Stark shift of propioloyl chloride at 50 kV/cm

Treat propioloyl chloride (SMILES C#CC(=O)Cl) as a rigid rotor with principal axes a, b and c, ignoring nuclear spin. Its calculated dipole (B3LYP/def2-SVPD) is 2.41 D along the a axis and 1.9 D along the b axis. With no angular momentum about the field, a state is a function of the field's direction n = (x, y, z) in the frame (a, b, c). In GHz, with its rounded rotational constants, a coupling of 0.5034 per D·kV/cm and L = −i n×∇ on the unit sphere,

H = 7.07 L_x² + 3.11 L_y² + 2.16 L_z² − 60.7x − 47.8y.

Bound its lowest eigenvalue E, and how well 50 kV/cm orients the dipole. All claims are about this model, not about experiment.

Bounds, including derived ones and any figure marked "at least", are rounded outwards (lower ones down, upper ones up), and the field term's minimum is rounded down. Gaps and percentages come from the printed bounds.

The field term alone gives E ≥ −77.2615. To use the kinetic energy, take Barta's bound E ≥ min Hψ/ψ with ψ = exp(k·n). The linear part of this local energy is (5.27k_x − 60.7)x + (9.23k_y − 47.8)y, when k_z = 0, and the rest is −7.07(n×k)_x² − 3.11(n×k)_y² − 2.16(n×k)_z². Cancelling the linear part, with k ≈ (11.5, 5.18, 0), proves E ≥ −603, worse than before. The better choice k = (2.3, 1.55, 0) has

Hψ/ψ ≈ −48.579x − 33.494y − 5.189x² + 15.401xy − 11.426y² − 33.438z².

Add 33.44(x² + y² + z² − 1), which is zero, and complete the squares:

28.25(x + 0.2726y − 0.8598)² + 19.91(y − 0.5085)² + 0.002425z² − 59.473.

Done in exact fractions, this gives E ≥ −59.48.

From above, k = (2.9, 1.9, 0) has |⟨n⟩| = coth 2|k| − 1/(2|k|) = 0.855784, with |k| = 3.46699, and energy (0.855784/3.46699)(2.635·2.9² + 4.615·1.9² − 60.7·2.9 − 47.8·1.9). Hence E ≤ −56.28.

For a convergent ladder, keep the spherical harmonics up to J, and within the rest replace the field term by its minimum, about −77.2615. That lowers H and leaves only shell J + 1 coupled; higher shells lie above 2.16(J + 2)(J + 3) − 77.2615. At J = 0 the coupled levels solve E = −60.7²/[3(−71.99 − E)] − 47.8²/[3(−68.03 − E)], the rest of shell 1 lies at −67.08, and the bound is the least of all these.

J | lower | Ritz (upper) | gap/|E| | time
0 | −93 | 0 | 165% | 6 ms
1 | −83 | −41 | 74% | 4 ms
2 | −70 | −52 | 32% | 4 ms
3 | −58.5 | −55.8 | 4.8% | 6 ms
4 | −56.58 | −56.39 | 0.34% | 7 ms
5 | −56.4744 | −56.4646 | 0.017% | 9 ms
6 | −56.46991 | −56.46950 | 0.00073% | 9 ms
7 | −56.469752 | −56.469739 | 2.3×10⁻⁵% | 10 ms
8 | −56.469749 | −56.469747 | 3.5×10⁻⁶% | 20 ms

So the exponentials miss E by 5.3% from below and 0.34% from above, and the ladder passes them at J = 3 and J = 4. Second-order perturbation theory, −(60.7²/5.27 + 47.8²/9.23)/3 = −316, is too low by at least 250. Harmonic libration about the field, with quanta 18.27 and 26.74, gives half their sum less 77.2615, or −54.76, too high by at least 1.7. Taken alone, the dipole along a gives [−44.187, −44.186] and the dipole along b gives [−29.521, −29.520]; their sum is too low by at least 17.

E is concave in the field, and its slope against the relative field is −√(60.7² + 47.8²)⟨cos⟩, for the angle between dipole and field. At 49.5 and 50.5 kV/cm it is at least −55.81031 and −57.12977, against at most −56.46974 midway. So (−55.81031 + 56.46974)/0.01 ≤ √(60.7² + 47.8²)⟨cos⟩ ≤ (−56.46974 + 57.12977)/0.01, and for propioloyl chloride ⟨cos⟩ lies in [0.85350, 0.85429]. The last Ritz state has ⟨n⟩ = (0.71, 0.478, 0), uncertified, for a dipole along (0.786, 0.619, 0). The next eigenvalue of this H, 5.27 above E without a field, lies in [−36.16329, −36.16327] by the last row's matrices, which is 20.3064 to 20.3065 above it.

Gaps and ratios use the printed bounds unless stated. Intermediate decimals and uncertified values are each rounded from full precision. The comparisons with E use the table's best bounds, which are tighter than the worked exponentials'.